Six s and d bosons between the U(5) and SU(3) limits: the lowest L = 0 level

In the interacting boson model of a nucleus, six bosons occupy one s and five d states. With n_d the number of d bosons, d̃_m = (−1)^m d_(−m) and T_k = [d† × d̃] coupled to rank k,
H = 30 n_d − Q·Q + n_d², Q = d†s + s†d̃ − (√7/2) T₂,
in units of the quadrupole strength. Bound E, the lowest energy with angular momentum L = 0.

After allowing for any numerical error, bounds are rounded outwards (lower ones down, upper ones up), and gaps come from the printed numbers. In the pair matrices, diagonal elements are rounded down, and the others away from zero.

Q is a generator of SU(3), and Q·Q = C/2 − 3L(L + 1)/8, with the Casimir C = λ² + μ² + λμ + 3λ + 3μ. So at L = 0, H = f − 0.5 C, with f = 30 n_d + n_d², and E is at least the sum of the parts' minima. This L allows the d-boson seniorities τ = 0, 3, 6 with n_d = τ, τ + 2, …, and f is least at n_d = 0, τ = 0. With C ≤ 12·15 (at λ = 12, μ = 0), E ≥ 0 − 90 ≥ −90.00.

H is also a sum over 15 pairs, once one-body terms are shared among 5 partners. On the pair states (s², d²) of spin 0, (sd, d²) of spin 2 and d² of spin 4, the pair Hamiltonian, rounded so that its lowest eigenvalues can only fall, is [−2, −4.4722; −4.4722, 9.8], [2.65, 3.7417; 3.7417, 14.05] and 12.3, with lowest eigenvalues ≥ −3.5035, 1.5316 and 12.3. So E ≥ 15·(−3.5035) ≥ −52.56. Fixing ⟨L·L⟩ = 0 gives −41.35. That optimum is no state, since its unrounded moments give ⟨T₃·T₃⟩ ≈ −0.63.

Squares of one-body operators can't be negative, so they can be subtracted from H first, as can any multiple of L·L, which vanishes in this sector. The best choice, rounded, is O₁†·O₁ + 1.3035 L·L, with O₁ = −0.314 d†s + 1.541 s†d̃ + 0.36 (√7/2) T₂. The pair matrices become [−2.1972, −2.3082; −2.3082, 20.8194], [−2.0064, 2.9153; 2.9153, 17.7992] and −2.4266, with lowest eigenvalues ≥ −2.4264, −2.4267 and −2.4266. So E ≥ 15·(−2.4267) ≥ −36.41. Unrounded, the bound is −36.40. Reoptimized, it falls to −38.35 without the squares of rank 2, while any other one kind can be left out to these digits.

The lowest L = 0 states of the three symmetry limits, and diagonalization (48 states), give upper bounds. The relaxations' moments are uncertified.
source | bound on E | ⟨n_d⟩ | ⟨n_d²⟩ | ⟨Q·Q⟩
U(5) vibrator | ≤ −29.99 | 0 | 0 | 30.00
O(6) γ-soft rotor | ≤ 2.15 | 2.14 | 6.43 | 68.57
SU(3) rotor | ≤ 33.91 | 3.64 | 14.81 | 90.00
diagonalization | ≤ −36.24 | 0.26 | 0.57 | 44.59
with squares (40 ms) | ≥ −36.40 | 0.28 | 0.62 | 45.28
pairs and L·L (20 ms) | ≥ −41.35 | 0.31 | 1.88 | 52.59
So −36.40 ≤ E ≤ −36.24, with the lower bound from the unrounded squares, which aren't printed. Relative to the quadrupole energy 44.59, the gaps are 121% for the separate Casimirs, 11% for pairs with ⟨L·L⟩ fixed and 0.36% with squares.

Two lower bounds and the upper bound, for even L up to 8:
L | Casimirs | with squares | E ≤
0 | −90.00 | −36.40 | −36.24
2 | −56.75 | −28.50 | −14.87
4 | −18.50 | −9.88 | 12.48
6 | 24.75 | 19.92 | 46.18
8 | 73.00 | 62.89 | 86.15
E(2) − E(0) lies between 7.74 and 21.53, and the ratio [E(4) − E(0)]/[E(2) − E(0)] between 1.23 and 6.30.